Cluster expansion of a lattice gas on the rectangular lattice: how to share the energy among clusters

The infinite rectangular lattice consists of the integer points (x, y), with metric R² = x² + 2y². Each site has an occupation n = 0 or 1, and H = Σ V nᵢnⱼ + Σ W nᵢnⱼnₖ + Σ Y nᵢnⱼnₖnₗ − Σ μ nᵢ, counting each pair once, with couplings labelled by symmetry class. W₁ acts on every image of the right triangle (0,0), (1,0), (0,1) (4 per site). W₂ acts on every image of the straight row (0,0), (1,0), (2,0) (1 per site). W₃ acts on every image of the straight row (0,0), (0,1), (0,2) (1 per site). Y acts on every image of the rectangle (0,0), (1,0), (0,1), (1,1) (1 per site).

class | R² | example | pairs per site
1 | 1 | (0,0) to (1,0) | 1
2 | 2 | (0,0) to (0,1) | 1

Bound the ground-state energy per site, E₀, for (V₁, V₂, W₁, W₂, W₃, Y, μ) = (3, 1, 1, 1, −1, 1, 5), (3, 1, 1, 1, 1, 1, 15) and (8, −2, 1, −1, 1, −1, 16).

With spatial averages θ = ⟨n⟩, P = ⟨nᵢnⱼ⟩, T = ⟨nᵢnⱼnₖ⟩ and U = ⟨nᵢnⱼnₖnₗ⟩, the energy per site is E = V₁P₁ + V₂P₂ + 4W₁T₁ + W₂T₂ + W₃T₃ + YU − μθ. If a cluster's energy ε averages to E over its symmetry images, then E₀ ≥ min ε. Equal shares divide each coefficient by the number of such terms in the cluster. Optimized shares, from a linear program, move weight between terms that are congruent under the lattice's symmetries. Consistent marginals also allow differences of congruent products that are not in H, which average to zero too. Every bound is checked exactly on all states. The clusters need not be nested, and a site's letter also stands for its value.

sites | cluster | terms in θ, P₁, P₂, T₁, T₂, T₃, U | states up to symmetry
8 | a (0,−1), b (−1,0), c (0,0), d (1,0), e (−1,1), f (0,1), g (1,1), k (0,2) | 8, 4, 5, 12, 2, 2, 2 | 88
9 | a (0,0), b (1,0), c (2,0), d (0,1), e (1,1), f (2,1), g (0,2), k (1,2), l (2,2) | 9, 6, 6, 16, 3, 3, 4 | 168
12 | a (−1,0), b (0,0), c (1,0), d (2,0), e (−1,1), f (0,1), g (1,1), k (2,1), l (−1,2), m (0,2), o (1,2), p (2,2) | 12, 9, 8, 24, 6, 4, 6 | 1120

For (3, 1, 1, 1, −1, 1, 5), take particles only where x + y ≡ 0 mod 2 (2-site cell). Its moments (θ, P₁, P₂, T₁, T₂, T₃, U) are (1/2, 0, 0, 0, 0, 0, 0), so E₀ ≤ −5/2. The table gives a lowest state of each cluster under equal shares, and its lower bounds. Gaps, in brackets, are relative to the ordering energy (a uniformly random configuration’s energy minus this one’s), −15/16 + 5/2 = 25/16. Consistent marginals gain nothing over optimized shares on these clusters. An entry “same” repeats the bound to its left.

sites | lowest state | equal | optimized
8 | 11011011 | −67/20 (54%) | −5/2
9 | 101101101 | −10/3 (53%) | −5/2
12 | 010101010101 | −5/2 | same

So E₀ = −5/2. On 8 sites equal shares pick 11011011, which, averaged over the cluster's symmetries, gives ⟨c⟩ = 0 but ⟨a⟩ = 1, although these are congruent.

For (3, 1, 1, 1, 1, 1, 15), take vacancies only where x − y ≡ 0 mod 3 (3-site cell). Its moments are (2/3, 1/3, 1/3, 1/6, 0, 0, 0), so E₀ ≤ −8. Gaps, in brackets, are relative to the ordering energy, −91/16 + 8 = 37/16. Consistent marginals gain nothing over optimized shares on these clusters.

sites | lowest state | equal | optimized
8 | 11011011 | −217/20 (123%) | −8
9 | 101101101 | −26/3 (29%) | −8
12 | 101111011011 | −103/12 (25%) | −8

So E₀ = −8.

For (8, −2, 1, −1, 1, −1, 16), take particles only where x ≡ 0 mod 2 (2-site cell). Its moments are (1/2, 0, 1/2, 0, 0, 1/2, 0), so E₀ ≤ −17/2. Gaps, in brackets, are relative to the ordering energy, −97/16 + 17/2 = 39/16. Consistent marginals gain nothing over optimized shares on these clusters.

sites | lowest state | equal | optimized
8 | 11011011 | −64/5 (176%) | −17/2
9 | 101101101 | −34/3 (116%) | −17/2
12 | 101110111101 | −37/4 (31%) | −17/2

So E₀ = −17/2.

The linear programs for the two largest clusters took 0.07 s on 9 sites and 0.6 s on 12 sites.